Bound states of a network with three attractive vertices and three leads

The wires are AD, BE, CE, DF of length 1; AC, CD, GJ, HJ of length 2; AB, FG, FH, GI, HI of length 3. Half-infinite leads start at B and J (two of them). A continuous ψ has the energy ∫ψ′² + Σαψ(vertex)², with α = −3 at B and E; α = −2 at H; α = 0 at A, C, D, F and J; α = 2 at G and I. Count the levels λ = −κ² below the continuum, and bound them.

Bounds on λ and κ are rounded outwards (lower ones down, upper ones up), and for the supersolution κ coth κℓ is rounded down and κ/sinh κℓ up. Percentages and factors come from the printed bounds, and are rounded up.

For given vertex values, named after the vertices, the least energy is approached with ψ linear on the wires and nearly constant on the leads:

11A²/6 − 5B²/3 + 2C² + 5D²/2 − E² + 5F²/3 + 19G²/6 − 5H²/6 + 8I²/3 + J² − 2AB/3 − AC − 2AD − 2BE − CD − 2CE − 2DF − 2FG/3 − 2FH/3 − 2GI/3 − GJ − 2HI/3 − HJ
= −(5/3)(B + A/5 + 3E/5)² − (2/5)(E − A/2 + 5C/2)² + 2(A − C/2 − D/2)² + 4(C − D/4)² + (7/4)(D − 4F/7)² + (23/21)(F − 7G/23 − 7H/23)² + (8/3)(I − G/8 − H/8)² + (1669/552)(G − 79H/1669 − 276J/1669)² − (1641/1669)(H + 874J/1641)² + (1963/1641)J².

With three negative squares, there are exactly three negative levels.

Cutting every wire at its midpoint lowers all levels, and forcing ψ = 0 at a vertex's neighbours raises the lowest. Either way, each attractive vertex is left at the centre of a star, whose κ solves one equation.

vertex | cut star | pinned star
B | κ[1 + tanh(κ/2) + tanh(3κ/2)] = 3, κ ≤ 1.207 | κ[1 + coth(κ) + coth(3κ)] = 3, κ ≥ 0.874
E | κ[2 tanh(κ/2)] = 3, κ ≤ 1.981 | κ[2 coth(κ)] = 3, κ ≥ 1.28
H | κ[tanh(κ) + 2 tanh(3κ/2)] = 2, κ ≤ 0.839 | κ[coth(2κ) + 2 coth(3κ)] = 2, κ ≥ 0.605

So −3.93 ≤ λ₁ ≤ −1.63.

For given vertex values, the least energy plus κ²∫ψ² is a quadratic form. Its matrix Q has the diagonal α + κ×(leads) + Σκ coth κℓ and the off-diagonals −κ/sinh κℓ. At κ = 1.54, (κ coth κℓ, κ/sinh κℓ) is (1.688, 0.693) for ℓ = 1; (1.546, 0.142) for ℓ = 2; (1.540, 0.031) for ℓ = 3. Rounded down and applied to (1, 40, 15, 1, 102, 1, 1, 1, 1, 1), Q gives

A: 4.774×1 − 0.031×40 − 0.142×15 − 0.693×1 = 0.711
B: 1.768×40 − 0.031×1 − 0.693×102 = 0.003
C: 4.780×15 − 0.142×(1 + 1) − 0.693×102 = 0.73
D: 4.922×1 − 0.693×(1 + 1) − 0.142×15 = 1.406
E: 0.376×102 − 0.693×(40 + 15) = 0.237
F: 4.768×1 − 0.693×1 − 0.031×(1 + 1) = 4.013
G: 6.626×1 − 0.031×(1 + 1) − 0.142×1 = 6.422
H: 2.626×1 − 0.031×(1 + 1) − 0.142×1 = 2.422
I: 5.080×1 − 0.031×(1 + 1) = 5.018
J: 6.172×1 − 0.142×(1 + 1) = 5.888

Such a positive vector with no negative row (a supersolution) makes Q positive semidefinite, so λ₁ ≥ −2.3716. In general Q has one negative pivot for each level below −κ². Take the pivots from A to J.

At κ = 1.538 they are 4.77, 1.76, 4.77, 4.81, 0.00061, 4.64, 6.62, 2.62, 5.08, 6.15, and at 1.537 the negative one is E's −0.0018, so −2.3655 ≤ λ₁ ≤ −2.3623.
At κ = 0.641 they are 2.55, −0.571, 2.57, 2.57, 0.489, 2.13, 4.07, 0.069, 2.79, 0.123, and at 0.64 the negative ones are B's −0.57 and J's −0.0065, so −0.4109 ≤ λ₂ ≤ −0.4096.
At κ = 0.547 they are 2.37, −0.786, 2.40, 2.37, 0.0014, 0.494, 3.77, −0.236, 3.38, 3.14, and at 0.546 the negative ones are B's −0.79, E's −0.0026 and H's −0.16, so −0.2993 ≤ λ₃ ≤ −0.2981.

Against those upper bounds, κ² of the deepest cut stars overstates the binding energies by at most 67%, a factor of 3.6 and a factor of 2.4, and the supersolution, with κ set just above the numerical ground state's, overstates the first by at most 0.40%.